A particle in a convex pentagon

The vertices are A(0, 0), B(7, 2), C(7, 3), D(5, 6) and E(0, 2). Bound the lowest eigenvalue λ of the continuum −∇² with hard walls.

Bounds are rounded outwards (lower ones down, upper ones up), and mean energies are rounded up. Gaps and errors come from the printed bounds.

Each side has a linear function d that vanishes on it, and a point's distance from it is d/|∇d|.

side | function | length | value at (4, 3) | length/distance
AB | d₁ = 7y − 2x | √53 | 13 | 53/13
BC | d₂ = 7 − x | 1 | 3 | 1/3
CD | d₃ = 27 − 3x − 2y | √13 | 9 | 13/9
DE | d₄ = 4x + 10 − 5y | √41 | 11 | 41/11
EA | d₅ = x | 2 | 4 | 1/2

The area is S = 22, the perimeter P = 20.289, and the last column adds up to Q = 10.082. As 23d₁ + 18d₃ + 25d₄ = 736, the inradius is R ≤ 736/(23√53 + 18√13 + 25√41) ≤ 1.876. With j = 2.4048255… the first zero of J₀, the classical inequalities for convex regions give:

name | inequality | bound
Hersch | λ ≥ (π/2R)² | 0.7010
Makai | λ ≥ (πP/4S)² | 0.5246
Faber–Krahn | λ ≥ πj²/S | 0.8258
Pólya–Szegő | λ ≤ j²Q/2S | 1.326
Pólya | λ ≤ (πP/2S)² | 2.099

Next, |∇ψ|² = (2/3)(∂yψ)² + (1/7)(2∂xψ + ∂yψ)² + (1/21)(3∂xψ − 2∂yψ)². The longest chords in these directions are (32/7)×(0, 1) (between D and (5, 10/7)), (27/8)×(2, 1) (between A and (27/4, 27/8)) and (14/11)×(3, −2) (between B and (35/11, 50/11)). On a chord t×v, the squared derivative along v costs at least π²/t², so λ ≥ π²(49/1536 + 64/5103 + 121/4116) ≥ 0.7287.

Barta's bound is the infimum of −∇²φ/φ for a positive φ. With φ = d₁ d₃ d₄^0.9 d₅^0.2 that ratio is

3.69/d₄² + 0.16/d₅² + 16/(d₁d₃) + 77.4/(d₁d₄) + 0.8/(d₁d₅) + 3.6/(d₃d₄) + 1.2/(d₃d₅) − 1.44/(d₄d₅).

Exact Bernstein coefficients on 15 triangles show it to be at least 0.744. At (4.5, 3.4), where d = (14.8, 2.5, 6.7, 11, 4.5), it is 0.7468. This bound is below Faber–Krahn's.

Crouzeix–Raviart elements prove λ₂ ≥ 1.95, so Temple's bound is mean − variance/(1.95 − mean). The trial states are d₁d₂d₃d₄d₅ times a polynomial. The mean energy and variance below belong to the polynomial that is best for Temple, and Rayleigh's upper bound has its own.

degree | terms | mean | variance | Temple | Rayleigh | gap/Rayleigh | time
0 | 1 | 1.261 | 0.487 | 0.554 | 1.261 | 56% | 8 ms
1 | 3 | 1.157 | 0.1801 | 0.929 | 1.156 | 20% | 10 ms
2 | 6 | 1.1807 | 0.0914 | 1.061 | 1.137 | 6.7% | 10 ms
4 | 15 | 1.219 | 0.0936 | 1.090 | 1.133 | 3.8% | 20 ms
6 | 28 | 1.2161 | 0.0846 | 1.100 | 1.131 | 2.7% | 30 ms
8 | 45 | 1.214 | 0.0792 | 1.106 | 1.13037 | 2.2% | 60 ms

Lehmann–Goerisch with 741 quintic finite-element functions gives 1.130027 ≤ λ ≤ 1.130029. Measured from the latter, Temple's error at degree 8 is about 70 times Rayleigh's. At C, with 146.3°, ψ grows as r^1.23, but these polynomials as r².